Two-dimensional BC¹⁰⁺ at a bond length of 0.08: a lower bound from the local energy, built term by term

An electron moves in the xz plane around two fixed nuclei on the z axis: A, of charge 6, at z = −0.04, and B, of charge 5, at z = 0.04. Its distances are a from A and b from B. E is the ground-state energy. In atomic units, without the constant Coulomb energy between A and B,
  H = −∇²/2 + V, with V = −6/a − 5/b.
A large variational calculation gives E ≈ −154.1741 (computed), and the continuum starts at 0. The task is to prove a lower bound without a basis set.

Use the elliptic coordinates λ = 25(a + b)/2 and μ = 25(a − b)/2, and let p = λ² − μ², so that λ ≥ 1, −1 ≤ μ ≤ 1 and V = 25μ/p − 275λ/p. The lowest state is unique and has no nodes, so it is a function of λ and μ. With Δ = ∇²,
  |∇λ|² = 625(λ² − 1)/p, |∇μ|² = 625(1 − μ²)/p, ∇λ·∇μ = 0, Δλ = 625λ/p, Δμ = −625μ/p.

The local energy of φ = exp(−S) is
  W = Hφ/φ = V + ΔS/2 − |∇S|²/2.
For any state ψ of this form, integration by parts gives ⟨ψ|H − W|ψ⟩ = ∫|∇ψ − ψ∇φ/φ|²/2 ≥ 0, so E ≥ inf W (Barta's inequality). Here S must be finite inside the region. It may have cusps, but no kink across a line, which would add a delta function to W. W is concave in the coefficients of S, so optimizing them is a convex problem with one constraint for each configuration, and only a few constraints are active. Adding a multiple of f to S changes W at the rate Δf/2 − ∇S·∇f. It can raise the best bound by at most its coefficient times the sum of these rates, weighted by the active constraints' Lagrange multipliers. Limits are for ε → 0⁺. Where W diverges, the constraint is that its leading coefficient is not negative, and the rates are those of that coefficient. The rates use the printed coefficients. Multipliers and optimized values are only computed. The multipliers add up to 1, apart from those where W diverges, and negligible ones are left out. “Proved” means that W ≥ the bound, with its denominators cleared, was verified rigorously for all configurations by Bernstein subdivision. Proved bounds are rounded down, and the gaps and their percentages come from the bounds and E as printed.

Start with S = αλ + βμ, for which
  W = −625α²(λ² − 1)/(2p) − 625β²(1 − μ²)/(2p) + 25(25α − 22)λ/(2p) + 25(2 − 25β)μ/(2p).
With β = 0.08 and α = 0.88, E ≥ −242 is proved, which leaves a gap of 88 to the computed E.
At the optimum, the active constraints are:
  (1) λ = 3, μ = 1 (on the axis, 0.080 from B): W = −625α²/2 + 1875α/16 − 625β/16 − 100, multiplier 1
  (2) λ = 1, μ = ε − 1 (at A): εW → 625α/4 + 625β/4 − 150, multiplier 1.5
  (3) λ = 1 + ε, μ = 1 (at B): εW → 625α/4 − 625β/4 − 125, multiplier 1.3
Constraint (1) lies on μ = 1, where
  W = −625α²/2 + 25(2 − 25β)/(2(λ² − 1)) + 25(25α − 22)λ/(2(λ² − 1)).

Each new term comes from a scan of simple ones, with constants sized from the variational wave function. Every candidate in turn is added, with all the coefficients roughly optimized, and one is picked by how much of the gap it closes, with a penalty for a long Δf. The other candidates shown are sampled afterwards, favouring those that gain, but leaving out any that beat it or nearly tie. Pairs of the candidates shown are tried too, though some may be skipped. A pair is kept only if it looks clearly better than those tried that include the term picked and have no tiny coefficient. The search also tries dropping a term that it added earlier, or changing any constant in it. These tries are reported only when they are adopted.

Round 1. About 50 candidates are tried for a term γf, including these:
  f = ln(4 + μ), Δf = (625(μ² − 1)/(4 + μ)² − 625μ/(4 + μ))/p.
  f = 1/(4 − μ), Δf = (1250(1 − μ²)/(4 − μ)³ − 625μ/(4 − μ)²)/p.
  f = 1/λ, Δf = 625(1/λ − 2/λ³)/p.
  f = 1/(4 + μ), Δf = (625μ/(4 + μ)² + 1250(1 − μ²)/(4 + μ)³)/p.
  f = λμ, Δf = 0.
  f = μ⁵, Δf = 3125(4μ³ − 5μ⁵)/p.
  f = μ², Δf = 1250(1 − 2μ²)/p.
With all the coefficients optimized again:
  f | rates at (1), (2), (3) | weighted sum | best γ | bound
  ln(4 + μ) | −7.8, 52, −31 | 30 | 3.6 | −171
  1/(4 − μ) | −4.3, 6.3, −17 | −17 | −7.1 | −172
  1/λ | 71, −160, −160 | −380 | no gain (meaning under about 1% of what is left to gain)
  1/(4 + μ) | 1.6, −17, 6.3 | −16 | −6.5 | −176
  λμ | −550, 0, 0 | −550 | no gain
  μ⁵ | −195, 781, −781 | −39 | no gain
  μ² | −78, −310, −310 | −950 | −0.12 | −161
Keep μ², so that S = αλ + βμ + γμ².
With γ = −0.124, β = 0.097 and α = 0.66, E ≥ −161.3 is proved, which leaves a gap of 7.1.
At the optimum, the active constraints are:
  (1) λ = 1.45, μ = −0.65 (0.032 from A): multiplier 0.82
  (2) λ = 1.44, μ = 1 (on the axis, 0.018 from B): multiplier 0.18

Round 2. About 45 candidates are tried for a term δf, including these:
  f = 1/(2 + μ), Δf = (625μ/(2 + μ)² + 1250(1 − μ²)/(2 + μ)³)/p.
  f = ln(λ), Δf = 625/(λ²p).
  f = 1/(4 + μ).
  f = λ/(2 + λ), Δf = (625λ/(2 + λ) + 625(2 − 3λ²)/(2 + λ)² + 1250(λ³ − λ)/(2 + λ)³)/p.
  f = ln(10 + λ² − μ²), Δf = (2500(λ² − μ² − λ⁴ + μ⁴)/(10 + λ² − μ²)² − 2500(1 − λ² − μ²)/(10 + λ² − μ²))/p.
With all the coefficients optimized again:
  f | rates at (1), (2) | weighted sum | best δ | bound
  1/(2 + μ) | 51, 32 | 48 | 0.054 | −158.9
  ln(λ) | −98, −150 | −110 | −0.034 | −157.8
  1/(4 + μ) | −0.12, 12 | 2.1 | 1.4 | −159.0
  λ/(2 + λ) | −20, −30 | −22 | −0.18 | −157.2
  ln(10 + λ² − μ²) | 9.8, 90 | 24 | 0.13 | −158.2
Keep λ/(2 + λ), so that S = αλ + βμ + γμ² + δλ/(2 + λ).
With δ = −0.18, γ = −0.12, β = 0.093 and α = 0.694, E ≥ −157.4 is proved, which leaves a gap of 3.2.
At the optimum, the active constraints are:
  (1) λ = 1.98, μ = 1 (on the axis, 0.039 from B): multiplier 0.44
  (2) λ = 1.97, μ = −0.64 (0.053 from A): multiplier 0.31
  (3) λ = 1, μ = −0.65 (between A and B, 0.014 from A): multiplier 0.25
  (4) λ = 1 + ε, μ = 1 (at B): εW → 625α/4 − 625β/4 − 625γ/2 + 625δ/18 − 125, multiplier 0.063
Constraint (3) lies on λ = 1, where
  W = 625γ + 25(225α + 50δ − 198)/(18(1 − μ²)) + 25(2 − 25β)μ/(2(1 − μ²)) − 625γμ²/(1 − μ²) − 625(β + 2γμ)²/2.

Round 3. About 40 candidates are tried for a term ηf, including these:
  f = ln(1 + μ²), Δf = (1250(1 − 2μ²)/(1 + μ²) + 2500(μ⁴ − μ²)/(1 + μ²)²)/p.
  f = ln(5 + λ + μ), Δf = 3125/((5 + λ + μ)²(λ + μ)).
  f = μ²/λ, Δf = 625(2/λ − 2μ²/λ³ − 3μ²/λ)/p.
  f = ln(2 + μ), Δf = (625(μ² − 1)/(2 + μ)² − 625μ/(2 + μ))/p.
  f = ln(3 − μ²), Δf = (1250(2μ² − 1)/(3 − μ²) + 2500(μ⁴ − μ²)/(3 − μ²)²)/p.
  f = 1/(4 − μ).
With all the coefficients optimized again:
  f | rates at (1), (2), (3), (4) | weighted sum | best η | bound
  ln(1 + μ²) | −110, 3.1, −0.85, −160 | −58 | −0.025 | −155.9
  ln(5 + λ + μ) | −44.3, −29.8, 127, 0 | 3.0 | no gain
  μ²/λ | 25, 79, 140, −470 | 41 | no gain
  ln(2 + μ) | −36, −5.6, −26, −52 | −27 | −0.10 | −155.0
  ln(3 − μ²) | 107, −38.5, −223, 156 | −11 | −0.063 | −156.6
  1/(4 − μ) | −12, 2.5, 15, −17 | −1.8 | −1.0 | −156.3
Keep ln(2 + μ), so that S = αλ + βμ + γμ² + δλ/(2 + λ) + η ln(2 + μ).
With η = −0.1, δ = −0.18, γ = −0.1358, β = 0.1418 and α = 0.6866, E ≥ −155.01 is proved, which leaves a gap of 0.84.
At the optimum, the active constraints are:
  (1) λ = 2, μ = −1 (on the axis, 0.040 from A): multiplier 0.37
  (2) λ = 1.96, μ = 0.73 (0.049 from B): multiplier 0.29
  (3) λ = 1, μ = −0.59 (between A and B, 0.016 from A): multiplier 0.15
  (4) λ = 1, μ = 0.73 (between A and B, 0.011 from B): multiplier 0.1
  (5) λ = 2, μ = −0.6 (0.056 from A): multiplier 0.09
  (6) λ = 1, μ = ε − 1 (at A): εW → 625α/4 + 625β/4 − 625γ/2 + 625δ/18 + 625η/4 − 150, multiplier 0.0015
Constraint (1) lies on μ = −1, where
  W = 625δλ/(2(2 + λ)(λ² − 1)) − 625δ/(2 + λ)² − 625δλ²/(2(2 + λ)²(λ² − 1)) + 625δλ/(2 + λ)³ + 25(25β − 50γ + 25η − 2)/(2(λ² − 1)) + 25(25α − 22)λ/(2(λ² − 1)) − 625(α + δ/(2 + λ) − δλ/(2 + λ)²)²/2.

Round 4. About 35 candidates are tried for a term ζf, including these:
  f = μ⁴, Δf = 2500(3μ² − 4μ⁴)/p.
  f = ln(λ² + μ²), Δf = 2500/(λ² + μ²)².
  f = 1/(1.3 + μ), Δf = (625μ/(1.3 + μ)² + 1250(1 − μ²)/(1.3 + μ)³)/p.
  f = μ⁵.
With all the coefficients optimized again:
  f | rates at (1), (2), (3), (4), (5), (6) | weighted sum | best ζ | bound
  μ⁴ | −420, 190, 1200, 1300, 220, −630 | 230 | 0.0016 | −154.75
  ln(λ² + μ²) | −280, −250, 810, 590, −240, 0 | −17 | no gain
  1/(1.3 + μ) | −1200, 25, 1500, 180, 270, −1700 | −170 | −0.00038 | −154.93
  μ⁵ | 520, 260, −1200, 1800, −220, 780 | 250 | 0.0020 | −154.57
Keep μ⁵, so that S = αλ + βμ + γμ² + δλ/(2 + λ) + η ln(2 + μ) + ζμ⁵.
With ζ = 0.002, η = −0.147, δ = −0.183, γ = −0.1419, β = 0.168 and α = 0.686, E ≥ −154.59 is proved, which leaves a gap of 0.42.
At the optimum, the active constraints are:
  (1) λ = 1.99, μ = 0.56 (0.057 from B): multiplier 0.72
  (2) λ = 2, μ = −0.7 (0.052 from A): multiplier 0.12
  (3) λ = 1, μ = −0.69 (between A and B, 0.012 from A): multiplier 0.11
  (4) λ = 1, μ = 0.56 (between A and B, 0.018 from B): multiplier 0.05
  (5) λ = 1, μ = ε − 1 (at A): εW → 625α/4 + 625β/4 − 625γ/2 + 625δ/18 + 3125ζ/4 + 625η/4 − 150, multiplier 0.2
  (6) λ = 1 + ε, μ = 1 (at B): εW → 625α/4 − 625β/4 − 625γ/2 + 625δ/18 − 3125ζ/4 − 625η/12 − 125, multiplier 0.14

Round 5. About 35 candidates are tried for a term κf, including these:
  f = μ²/λ.
  f = ln(0.5 + μ²), Δf = (1250(1 − 2μ²)/(0.5 + μ²) + 2500(μ⁴ − μ²)/(0.5 + μ²)²)/p.
  f = ln(5 + λ²), Δf = (1250(2λ² − 1)/(5 + λ²) + 2500(λ² − λ⁴)/(5 + λ²)²)/p.
  f = μ/(0.5 + λ), Δf = (−625μ/(0.5 + λ) − 625λμ/(0.5 + λ)² + 1250μ(λ² − 1)/(0.5 + λ)³)/p.
  f = ln(5 + λ² − μ²), Δf = (2500(λ² − μ² − λ⁴ + μ⁴)/(5 + λ² − μ²)² − 2500(1 − λ² − μ²)/(5 + λ² − μ²))/p.
  f = ln(λ² + μ²).
With all the coefficients optimized again:
  f | rates at (1), (2), (3), (4), (5), (6) | weighted sum | best κ | bound
  μ²/λ | 69, 72, −8.0, 230, −470, −470 | −91 | no gain
  ln(0.5 + μ²) | −25, −54, −340, −130, −210, −210 | −140 | −0.0013 | −154.40
  ln(5 + λ²) | −67, −72, 200, 150, 52, 52 | −9.7 | −0.015 | −154.43
  μ/(0.5 + λ) | 16, −28, 350, −260, 170, −170 | 44 | no gain
  ln(5 + λ² − μ²) | −80.5, −84.5, 146, 82.5, 125, 125 | −5.4 | −0.013 | −154.51
  ln(λ² + μ²) | −240, −250, 720, 750, 0, 0 | −86 | no gain
Keep ln(0.5 + μ²), so that S = αλ + βμ + γμ² + δλ/(2 + λ) + η ln(2 + μ) + ζμ⁵ + κ ln(0.5 + μ²).
With κ = −0.0013, ζ = 0.00154, η = −0.134, δ = −0.184, γ = −0.1391, β = 0.16168 and α = 0.6857, E ≥ −154.42 is proved, which leaves a gap of 0.25.

In all, S = 0.6857λ + 0.16168μ − 0.1391μ² − 0.184λ/(2 + λ) − 0.134 ln(2 + μ) + 0.00154μ⁵ − 0.0013 ln(0.5 + μ²)
gives E ≥ −154.42. The gap is 0.28% of the first one, and 0.16% of the binding energy. Optimized, all the terms give −154.40, and leaving out one that was added earlier would give:
  without μ²: −158.6
  without λ/(2 + λ): −158.2
  without ln(2 + μ): −155.08
  without μ⁵: −154.65